One electron on the bare nuclei of C₃H₈N₂ (SMILES C=C(N)NC)

The 13 nuclei of C₃H₈N₂ are fixed by this idealized Z-matrix, in bohr and degrees:
C1
C2 C1 2.55
N3 C2 2.6 C1 120
N4 C2 2.6 C1 120 N3 180
C5 N4 2.75 C2 124 C1 150
H6 C1 2.05 C2 122 N3 180
H7 C1 2.05 C2 122 N3 0
H8 N3 1.9 C2 110 C1 145
H9 N3 1.9 C2 113 C1 20
H10 N4 1.9 C2 112 C1 10
H11 C5 2.05 N4 109 C2 180
H12 C5 2.05 N4 111 C2 −60
H13 C5 2.05 N4 111 C2 60
One nonrelativistic electron in ℝ³ has H = −½Δ − Σ Zᵢ/rᵢ in atomic units. We enclose the deepest levels of this ion, C₃H₈N₂³⁹⁺.

Bounds are rounded outwards (lower ones down, upper ones up). Percentages come from the printed numbers.

Near a nucleus Z, the other 12 attract by Φ + U₁ + U₂ + …, where the multipole Uₗ has the angular mean square (Mₗrˡ)²/(2l+1), so M₁ is the field. Its 1s level should be near e = −Z²/2 − Φ. Distances are shown rounded, but all sums use them unrounded.
C1: Φ = 6/2.55 + 2×7/4.46 + 6/6.93 + 2×1/2.05 + 1/5.92 + 1/4.69 + 1/4.62 + 1/8.32 + 1/7.35 + 1/7.84 ≈ 8.315, so e ≈ −26.315. The fields, 0.92 from C2, 0.35 from N3, 0.35 from N4, 0.24 from H6 and 8 more, combine to M₁ = 1.52; M₂ = 0.502 and M₃ = 0.212.
C2: Φ = 6/2.55 + 2×7/2.6 + 6/4.72 + 2×1/4.03 + 1/3.71 + 1/3.77 + 1/3.75 + 1/6.36 + 2×1/5.35 ≈ 10.836, so e ≈ −28.836. The fields, 1.0 from N3, 1.0 from N4, 0.92 from C1, 0.27 from C5 and 8 more, combine to M₁ = 0.392; M₂ = 0.651 and M₃ = 0.360.
N3: Φ = 6/4.46 + 6/2.6 + 7/4.50 + 6/5.56 + 1/6.35 + 1/4.96 + 2×1/1.9 + 1/6.10 + 1/7.51 + 1/5.96 + 1/5.29 ≈ 8.352, so e ≈ −32.852. The fields, 0.89 from C2, 0.35 from N4, 0.30 from C1, 0.28 from H8 and 8 more, combine to M₁ = 1.48; M₂ = 0.405 and M₃ = 0.228.
N4: Φ = 6/4.46 + 6/2.6 + 7/4.50 + 6/2.75 + 1/4.96 + 1/6.35 + 1/4.73 + 1/6.09 + 1/1.9 + 1/3.93 + 2×1/3.98 ≈ 9.408, so e ≈ −33.908. The fields, 0.89 from C2, 0.79 from C5, 0.35 from N3, 0.30 from C1 and 8 more, combine to M₁ = 1.10; M₂ = 0.511 and M₃ = 0.254.
C5: Φ = 6/6.93 + 6/4.72 + 7/5.56 + 7/2.75 + 1/7.55 + 1/8.66 + 1/5.23 + 1/7.44 + 1/3.89 + 3×1/2.05 ≈ 8.233, so e ≈ −26.233. The fields, 0.93 from N4, 0.27 from C2, 0.24 from H11, 0.24 from H12 and 8 more, combine to M₁ = 1.33; M₂ = 0.306 and M₃ = 0.227.

Cutting space into disjoint balls and their exterior, with Neumann conditions, lowers every level. For a nucleus alone in a ball of radius d, the slopes of hydrogen's regular s and p solutions at Zd give floors, in units of Z²: N (d = 0.8) has its first two levels above −0.503×49 and −0.181×49; C (d = 0.9) has its first two levels above −0.504×36 and −0.183×36; H (d = 0.6) has no level under −2.557. In C2's ball the others attract by at most Σ Z/(distance − 0.9) ≈ 6/1.65 + 2×7/1.7 + 6/3.82 + 2×1/3.13 + 1/2.81 + 1/2.87 + 1/2.85 + 1/5.46 + 2×1/4.45, which rounds up to 15.8. The exterior's potential is harmonic, so it is lowest on some ball's surface. For each ball, here are that attraction, the floors under its first two levels, and the floor under the potential on its surface.
ball | others | first | second | surface
C1, C5 | 11.5 | −29.7 | −18.1 | −18.2
C2 | 15.8 | −34.0 | −22.4 | −22.5
N3 | 11.2 | −35.9 | −20.1 | −20.0
N4 | 12.7 | −37.4 | −21.6 | −21.5
H10 (the worst H) | 13.4 | −16.0 | – | −15.1
So at most 5 levels lie under ρ = −22.5, set by C2's surface, and the ground energy is at least −37.4, against −800 for the united atom.

With that count, Temple's lower bound lies about σ²/(−22.5 − e) under the energy of a trial function with variance σ². A plain 1s has σ² ≈ M₁²/Z² + 9M₂²/2Z⁴ + 45M₃²/Z⁶. The factor 1 + Σ Uₗ(1/(lZ²) + r/((l+1)Z)), over l ≤ L, cancels those multipoles and gains about 9M₁²/4Z⁴ + 15M₂²/2Z⁶ + 525M₃²/8Z⁸.
C1: σ² ≈ 1.52²/36 + 0.502²/288 + 0.212²/1037 ≈ 0.065, and with every remainder bounded it is at most 0.066, costing 0.066/3.82 = 0.017. Polarizing gains 0.0040 + 4.1×10⁻⁵ + 1.8×10⁻⁶, and leaves σ² ≤ 0.0016, 0.00024, 0.00017 for L = 1, 2, 3.
C2: σ² ≈ 0.392²/36 + 0.651²/288 + 0.360²/1037 ≈ 0.0059, and with every remainder bounded it is at most 0.0060, costing 0.0060/6.34 = 0.00095. Polarizing gains 0.00027 + 6.8×10⁻⁵ + 5.1×10⁻⁶, and leaves σ² ≤ 0.0017, 0.00016, 1.3×10⁻⁵ for L = 1, 2, 3.
N3: σ² ≈ 1.48²/49 + 0.405²/534 + 0.228²/2614 ≈ 0.045, and with every remainder bounded it is at most 0.045, costing 0.045/10.4 = 0.0043. Polarizing gains 0.0021 + 1.0×10⁻⁵ + 5.9×10⁻⁷, and leaves σ² ≤ 0.00049, 6.6×10⁻⁵, 4.0×10⁻⁵ for L = 1, 2, 3.
N4: σ² ≈ 1.10²/49 + 0.511²/534 + 0.254²/2614 ≈ 0.025, and with every remainder bounded it is at most 0.026, costing 0.026/11.4 = 0.0023. Polarizing gains 0.0011 + 1.7×10⁻⁵ + 7.3×10⁻⁷, and leaves σ² ≤ 0.00056, 4.5×10⁻⁵, 1.4×10⁻⁵ for L = 1, 2, 3.
C5: σ² ≈ 1.33²/36 + 0.306²/288 + 0.227²/1037 ≈ 0.050, and with every remainder bounded it is at most 0.051, costing 0.051/3.73 = 0.014. Polarizing gains 0.0031 + 1.5×10⁻⁵ + 2.0×10⁻⁶, and leaves σ² ≤ 0.00072, 0.00018, 0.00011 for L = 1, 2, 3.

Lehmann's method treats the 5 functions together: if (H−λ)(H−ρ) is negative on the span of m of them, m levels lie between λ and ρ. Terms between sites are bounded by Cauchy–Schwarz. This and Ritz's upper bounds take 0.7 s of interval arithmetic. The table has each level's enclosure without polarization, its widths before rounding as L grows, and the best enclosure.
level | near | L=0 | widths at L=1, 2, 3 | best | width/Φ
1 | N4 | [−33.9100, −33.9077] | 5×10⁻⁵, 4×10⁻⁶, 1×10⁻⁶ | [−33.908923, −33.908921] | 2×10⁻⁵%
2 | N3 | [−32.8559, −32.8515] | 5×10⁻⁵, 6×10⁻⁶, 4×10⁻⁶ | [−32.853577, −32.853573] | 5×10⁻⁵%
3 | C2 | [−28.83742, −28.83647] | 0.0003, 3×10⁻⁵, 2×10⁻⁶ | [−28.836815, −28.836811] | 4×10⁻⁵%
4 | C1 | [−26.333, −26.315] | 0.0004, 6×10⁻⁵, 4×10⁻⁵ | [−26.31916, −26.31911] | 0.0006%
5 | C5 | [−26.247, −26.232] | 0.0002, 4×10⁻⁵, 3×10⁻⁵ | [−26.23603, −26.23600] | 0.0004%

The N levels spread over at least 1.05, from N4 up to N3. The C levels spread over at least 2.60, from C2 up to C5. To more digits C1's e is in [−26.3150410, −26.3150409], so level 4 lies between 0.00406 and 0.00412 below it. The balls' −37.4 was 10% too low.